Covering a molecule with small reduced density matrices: 10 electrons in 8 orbitals of formaldehyde beside the allyl anion, 3.40 Å apart

Formaldehyde beside the allyl anion, stacked in parallel 3.40 Å apart (atoms 1 to 4 are the first one's). Bond lengths in Å: C5–C6, C6–C7 1.37; C5–H8 1.08. We keep 10 electrons in 8 atom-centred combinations of RHF/6-31G* orbitals, and freeze the other 30. They are 1 = sp(C5→C6), 2 = sp(C6→C5), 3 = sp(C5→H8), 4 = s(H8), 5 = px(O), 6 = pz(C5), 7 = pz(C6), 8 = pz(C7).

H = Σ h_pq E_pq + ½ Σ (pq|rs)(E_pq E_rs − δ_qr E_ps), where E_pq = a_p†a_q + b_p†b_q, and a and b annihilate up and down electrons. Our bounds are for this finite model, defined by these rounded integrals, with h_pq = h_qp, (pq|rs) = (qp|rs) = (rs|pq) and all others zero. Repulsion integrals under 3 were replaced by their mean field. All energies are in millihartree.
h11 = −3437, h22 = −3234, h33 = −3318, h44 = −2534, h55 = −2254, h66 = −3018, h77 = −2858, h88 = −2139, h12 = −603, h13 = −149, h14 = −83, h16 = 17, h17 = 5, h23 = −15, h24 = −58, h26 = 6, h27 = 20, h28 = 1, h34 = −394, h36 = 14, h45 = −1, h46 = 6, h67 = −103, h68 = −45, h78 = −93
(11|11) = 827, (11|22) = 548, (11|33) = 643, (11|44) = 367, (11|55) = 139, (11|66) = 575, (11|77) = 403, (11|88) = 227, (22|22) = 849, (22|33) = 395, (22|44) = 264, (22|55) = 148, (22|66) = 388, (22|77) = 632, (22|88) = 302, (33|33) = 809, (33|44) = 497, (33|55) = 134, (33|66) = 570, (33|77) = 311, (33|88) = 201, (44|44) = 800, (44|55) = 126, (44|66) = 362, (44|77) = 226, (44|88) = 178, (55|55) = 750, (55|66) = 141, (55|77) = 154, (55|88) = 156, (66|66) = 543, (66|77) = 320, (66|88) = 200, (77|77) = 630, (77|88) = 323, (88|88) = 557
(12|12) = 16, (13|13) = 59, (14|14) = 8, (16|16) = 66, (17|17) = 3, (23|23) = 9, (26|26) = 4, (27|27) = 75, (34|34) = 14, (36|36) = 60, (46|46) = 5, (67|67) = 6, (78|78) = 6
(11|12) = 23, (11|13) = 9, (11|14) = 31, (11|24) = −5, (11|34) = −27, (11|68) = 16, (11|78) = −12, (22|12) = 20, (22|13) = 9, (22|14) = 21, (22|23) = −37, (22|24) = −9, (22|34) = −12, (22|67) = −3, (22|68) = 7, (22|78) = −22, (33|12) = −9, (33|13) = 21, (33|14) = 8, (33|23) = 30, (33|67) = −13, (33|68) = 16, (33|78) = −7, (44|12) = −4, (44|13) = 18, (44|14) = −26, (44|23) = 19, (44|34) = 17, (44|67) = −4, (44|68) = 6, (55|13) = 3, (55|16) = −8, (55|17) = −3, (55|26) = −3, (55|27) = −10, (55|36) = −7, (55|46) = −3, (66|12) = 3, (66|13) = 6, (66|14) = 14, (66|23) = 12, (66|34) = −10, (66|67) = −4, (66|68) = 12, (66|78) = −8, (77|13) = 9, (77|14) = 14, (77|23) = −27, (77|24) = −6, (77|34) = −7, (77|67) = −12, (77|68) = 5, (77|78) = −11, (88|13) = 12, (88|14) = 4, (88|23) = −7, (88|67) = −8, (88|68) = 12, (88|78) = −5
(12|13) = 4, (12|23) = −4, (12|67) = 6, (13|14) = −8, (13|23) = −4, (13|34) = 6, (14|34) = −4, (16|17) = 7, (16|18) = 3, (16|26) = 6, (16|27) = 23, (16|28) = −3, (16|36) = 31, (16|37) = −4, (16|46) = 4, (17|26) = 3, (17|27) = 4, (26|27) = 9, (26|36) = 5, (27|28) = −9, (27|36) = 7, (27|37) = −6, (36|37) = −6, (36|38) = 3, (36|46) = 5

We want to raise a lower bound on the energy E of the lowest singlet by treating small clusters of orbitals exactly. Which clusters should they be, and how much does it matter that they agree where they overlap? The variational 2-RDM (two-electron reduced density matrix) lower bound, or bootstrap, is a semidefinite program. Its unknowns are the one- and two-body moments (expectation values), and it minimizes ⟨H⟩ under conditions that the true state meets. The moments that it finds, the minimizer, need not be those of any state. They can be taken real, and averaged over spin rotations. We start with the sum rules ⟨N⟩ = 10, ⟨E_pq N⟩ = 10⟨E_pq⟩ and ⟨S²⟩ = 0, and with ⟨O†O⟩ ≥ 0 for every O that removes two electrons (the P condition), adds two (Q) or moves one (G). At each step we try several further conditions, and keep the cheapest that gains at least two thirds as much as the best.

For orbital 1, say, α1 = a1†a1, β1 = b1†b1, α1′ = 1 − α1, and S1 is its spin. A configuration lists the number of electrons in each orbital. The upper bound comes from a trial state, here the lowest singlet eigenvector, at −16532.444. Its main configurations, with their weights rounded down, are 11112211 9.9%, 11112112 8.8%, 11112202 7.2%, 02112211 4.6%, 11112121 4.6%, 20112112 3.9%. Numbers are computed in floating point unless they are called proved. Proved bounds are rounded outwards. Unproved energies and gains can be off by 1 in their last digit, as we round them so that they add up. Working uses the printed numbers, an expectation value given without working uses the unrounded moments, and a 0 may be a small number rounded.

Step 1. P, Q and G give −16537.171, which leaves a gap of 4.727. We show a few of the moments, rounded, in units of 10⁻⁴. We mostly pick ones that differ a lot from the trial state's, or that a test below depends on.
moment | meaning | trial state | minimizer
S1·S8 | spin correlation of sp(C5→C6) and pz(C7) | 27 | 66
S2·S8 | spin correlation of sp(C6→C5) and pz(C7) | −29 | −65
S3·S4 | spin correlation of sp(C5→H8) and s(H8) | −4363 | −4403
S3·S6 | spin correlation of sp(C5→H8) and pz(C5) | 106 | 160
S3·S7 | spin correlation of sp(C5→H8) and pz(C6) | −66 | −103
S4·S6 | spin correlation of s(H8) and pz(C5) | −113 | −158
E72² | a pair from sp(C6→C5) to pz(C6) | −99 | −164
Against the trial state, the minimizer changes the terms of H that move no electrons by −6.93. Among the others, it saves most on moving an electron from sp(C5→C6) to sp(C5→H8) (−0.89), then a pair from sp(C6→C5) to pz(C6) (−0.49), then a pair from sp(C5→C6) to sp(C5→H8) (−0.40).

Erdahl's T1 condition is ⟨O†O + OO†⟩ ≥ 0 for any sum O of products of three annihilators. The three-body terms cancel. T2 is like T1, but for products of a creator followed by two annihilators. The negative eigenvalues of the whole T1 matrix, over spin orbitals, add up to −894 in those units, with most weight on products of the orbitals 346 (9%), 127 (8%), 126 (5%) and 123 (4%). Those of T2 add up to −4771, led by 7†34 (2%), 6†12 (2%), 6†17 (2%) and 4†34 (1%).

To find the numbered tests, we scan thousands of simple inequalities at the minimizer, and pick a few that it breaks, favouring short ones with a large estimated gain.

(1) X = α3 + α4 − β7 takes integer values, so X(X − 1) ≥ 0.
⟨½X(X − 1)⟩ = ⟨β7 + α3α4 − α3β7 − α4β7⟩ = 4877 + 11 − 2564 − 2327 = −3, which is impossible. The trial state gives 5.8.

We can ask that a few orbitals have a positive reduced density matrix, with only the electron numbers and spins that the other orbitals can complete. Its higher moments are new unknowns, shared with any other condition on those orbitals.
A condition's cost is its number of Lagrange multipliers: one for an equation or inequality, and r(r + 1)/2 for each spin block with r rows, which makes 6304 for P, Q and G. Its least eigenvalue is that of its matrix at the current minimizer, in the moments' units, with a row for each distinct product of operators. Its gain is the rise in the bound when we add it and solve again. A density matrix has a row for each allowed state. Higher moments are chosen to make the least eigenvalue as large as possible, even where kept conditions share them.
We rank the small sets of orbitals by an estimate of their gain, and try the leading ones and a few others. Once we have kept two sets of four orbitals, we rank only sets of three, and try a set of four only if a test points to it or it was a runner-up in the last step.
condition | cost | least eigenvalue | gain
density matrix of {1,3,4} | 105 | −1.1 | 0.149
density matrix of {1,3,7} | 105 | 106 | 0.000
density matrix of {3,4,6} | 105 | −1.2 | 0.260
density matrix of {3,4,7} | 105 | −0.67 | 0.068
density matrix of {6,7,8} | 105 | −0.86 | 0.205
density matrix of {1,2,3,4} | 902 | −0.56 | 1.048
density matrix of {1,3,4,6} | 902 | −0.50 | 1.378
We keep the density matrix of {1,3,4,6}, and the gap falls to 3.349.

T2′ extends T2 by letting each of its two squares add its own single annihilators, on any of the same orbitals, to O. Braces limit O to some orbitals. Doublet or quartet limits O to that spin. An independent density matrix keeps its higher moments to itself, which matters only if it has two or more orbitals in common with another. Three-positivity is ⟨O†O⟩ ≥ 0 for every O with terms of degree one and three, with the three-body moments as new unknowns.
How much of that density matrix was needed? Each of these follows from it, and is tried in its place.
condition | cost | least eigenvalue | gain | part of its gain
T1 on {1,3,4,6} | 220 | −14 | 0.229 | 17%
quartet T2 on {1,3,4,6} | 300 | −6.7 | 0.174 | 13%
density matrices of {1,3,4}, {1,3,6}, {1,4,6} and {3,4,6} | 420 | −1.2 | 0.546 | 40%
independent density matrices of {1,3,4}, {1,3,6}, {1,4,6} and {3,4,6} | 420 | – | 0.429 | 31%
T2′ on {1,3,4,6} | 2928 | −15 | 0.859 | 62%
T1 on {1,3,4,6} plus T2′ on {1,3,4,6} | 3148 | – | 0.862 | 63%
three-positivity on {1,3,4,6} | 5732 | −19 | 1.200 | 87%

Step 2. The unit is now 10⁻⁵.
moment | meaning | trial state | minimizer
S1·S2 | spin correlation of sp(C5→C6) and sp(C6→C5) | −41367 | −41877
S1·S7 | spin correlation of sp(C5→C6) and pz(C6) | −1309 | −1654
S1·S8 | spin correlation of sp(C5→C6) and pz(C7) | 272 | 626
S2·S8 | spin correlation of sp(C6→C5) and pz(C7) | −291 | −613
E31 | an electron from sp(C5→C6) to sp(C5→H8) | −1728 | −1758

(2) This tests the amplitude for moving an electron from pz(C5) to pz(C7) with the T2 operators u = a8†a1a2 and v = a6†a1a2, writing (u,v) for ⟨u†v + vu†⟩.
(u,u) = ⟨α1α2α8′ + α1′α2′α8⟩ = ⟨α8 + α1α2 − α1α8 − α2α8⟩ = 74686 + 49 − 37087 − 37675 = −27, which is already impossible
(v,v) = ⟨α1α2α6′ + α1′α2′α6⟩ = ⟨α6 + α1α2 − α1α6 − α2α6⟩ = 76506 + 49 − 36755 − 39747 = 53
(u,v) = ⟨a8†a6 − a8†a6α1 − a8†a6α2⟩ = −22868 − (−11683) − (−11304) = 119
For O = 2u − v, (O,O) = 4(−27) + 53 − 4(119) = −531, which is impossible. The trial state gives 383.

(3) X = α1 + α2 + α7 − 1 takes integer values, so X(X − 1) ≥ 0.
⟨½X(X − 1)⟩ = ⟨1 − α1 − α2 − α7 + α1α2 + α1α7 + α2α7⟩ = 100000 − 49327 − 50675 − 48738 + 49 + 24769 + 23882 = −40, which is impossible. The trial state gives 46.

condition | cost | least eigenvalue | gain if independent | gain
density matrix of {1,2,6} | 105 | −6.6 | 0.072 | 0.108
density matrix of {1,2,7} | 105 | −3.6 | – | 0.118
density matrix of {1,2,8} | 105 | −6.8 | – | 0.131
density matrix of {1,3,8} | 105 | 160 | 0.000 | 0.000
density matrix of {1,2,3,4} | 902 | −5.0 | 0.450 | 0.616
density matrix of {1,2,6,8} | 902 | −5.2 | 0.598 | 0.649
density matrix of {1,2,7,8} | 902 | −3.8 | – | 0.426
We keep the density matrix of {1,2,6,8}, and the gap falls to 2.700.

Step 3. The unit is now 10⁻⁴.
moment | meaning | trial state | minimizer
S1·S3 | spin correlation of sp(C5→C6) and sp(C5→H8) | 55 | 78
S2·S4 | spin correlation of sp(C6→C5) and s(H8) | 57 | 82
S2·S8 | spin correlation of sp(C6→C5) and pz(C7) | −29 | −52
E32 | an electron from sp(C6→C5) to sp(C5→H8) | 7 | 5
E42 | an electron from sp(C6→C5) to s(H8) | 210 | 260

The negative eigenvalues of T1 add up to −601, led by 127 (6%), 126 (6%), 123 (5%) and 234 (4%). Those of T2 add up to −3384, led by 7†34 (2%), 7†26 (2%), 6†17 (2%) and 7†12 (1%).

condition | cost | least eigenvalue | gain if independent | gain
density matrix of {1,2,7} | 105 | −0.17 | 0.015 | 0.022
density matrix of {2,3,4} | 105 | −0.84 | 0.063 | 0.072
density matrix of {3,7,8} | 105 | 0.01 | – | 0.000
density matrix of {6,7,8} | 105 | −0.82 | 0.202 | 0.213
density matrix of {1,2,3,4} | 902 | −0.42 | 0.492 | 0.821
density matrix of {1,2,7,8} | 902 | −0.19 | 0.173 | 0.210
The last addition has raised the gain of the density matrix of {1,2,3,4} from 0.616 to 0.821. We keep the density matrix of {1,2,3,4}, and the gap falls to 1.879.

Step 4.
moment | meaning | trial state | minimizer
S1·S3 | spin correlation of sp(C5→C6) and sp(C5→H8) | 55 | 81
S1·S4 | spin correlation of sp(C5→C6) and s(H8) | −60 | −88
S2·S3 | spin correlation of sp(C6→C5) and sp(C5→H8) | −61 | −90
E32 | an electron from sp(C6→C5) to sp(C5→H8) | 7 | 4
E61E63 | electrons from sp(C5→C6) to pz(C5) and from sp(C5→H8) to pz(C5) | −44 | −81
Against the trial state, the minimizer changes the terms of H that move no electrons by −2.84. Among the others, it saves most on moving an electron from sp(C6→C5) to sp(C5→H8) (−0.30), then two electrons from sp(C5→C6) and sp(C5→H8) to pz(C5) (−0.23), then a pair from sp(C6→C5) to pz(C6) (−0.22).

condition | cost | least eigenvalue | gain if independent | gain
density matrix of {1,2,5} | 105 | 0 | 0.000 | 0.000
density matrix of {1,2,7} | 105 | −0.06 | 0.001 | 0.002
density matrix of {3,5,7} | 105 | 0 | – | 0.000
density matrix of {6,7,8} | 105 | −0.66 | 0.146 | 0.158
density matrix of {1,2,7,8} | 902 | −0.15 | 0.083 | 0.123
We keep the density matrix of {6,7,8}, and the gap falls to 1.721.

Step 5.
moment | meaning | trial state | minimizer
S1·S3 | spin correlation of sp(C5→C6) and sp(C5→H8) | 55 | 86
S1·S4 | spin correlation of sp(C5→C6) and s(H8) | −60 | −94
S2·S3 | spin correlation of sp(C6→C5) and sp(C5→H8) | −61 | −97
E32 | an electron from sp(C6→C5) to sp(C5→H8) | 7 | 4
E72² | a pair from sp(C6→C5) to pz(C6) | −99 | −137

The negative eigenvalues of T1 add up to −331, led by 127 (8%), 126 (7%), 348 (6%) and 346 (4%). Those of T2 add up to −2254, led by 6†17 (2%), 7†34 (2%), 7†26 (2%) and 8†67 (2%).

condition | cost | least eigenvalue | gain if independent | gain
density matrix of {1,2,5} | 105 | 0 | 0.000 | 0.000
density matrix of {1,2,7} | 105 | −0.21 | 0.018 | 0.020
density matrix of {1,3,5} | 105 | 0 | 0.000 | 0.000
density matrix of {2,3,6} | 105 | 16 | 0.000 | 0.000
density matrix of {1,2,7,8} | 902 | −0.19 | 0.111 | 0.147
The last addition has raised the gain of the density matrix of {1,2,7} from 0.002 to 0.020. We keep the density matrix of {1,2,7,8}, and the gap falls to 1.574.

These five additions cost 3713. Leaving out each addition in turn would lose 0.930, 0.276, 0.667, 0.182 and 0.147. For comparison, P, Q and G would leave 1.179 with all of T1 at a cost of 15792, or 0.105 with all of T2′ at a cost of 164856.

For the conditions that we kept, the Lagrange multipliers write H as a constant plus terms with nonnegative expectation values (a sum-of-squares certificate, too long to print). Rounding them and the trial state, checking in exact arithmetic and rounding the result outwards proves −16534.019 ≤ E ≤ −16532.444.
Evaluating the certificate in the trial state shows where the remaining gap is, rounded so as to add up: 0.040 in P, 0.163 in Q, 0.794 in G, 0.089 in the density matrix of {1,3,4,6}, 0.208 in the density matrix of {1,2,6,8}, 0.074 in the density matrix of {1,2,3,4}, 0.102 in the density matrix of {6,7,8} and 0.104 in the density matrix of {1,2,7,8}.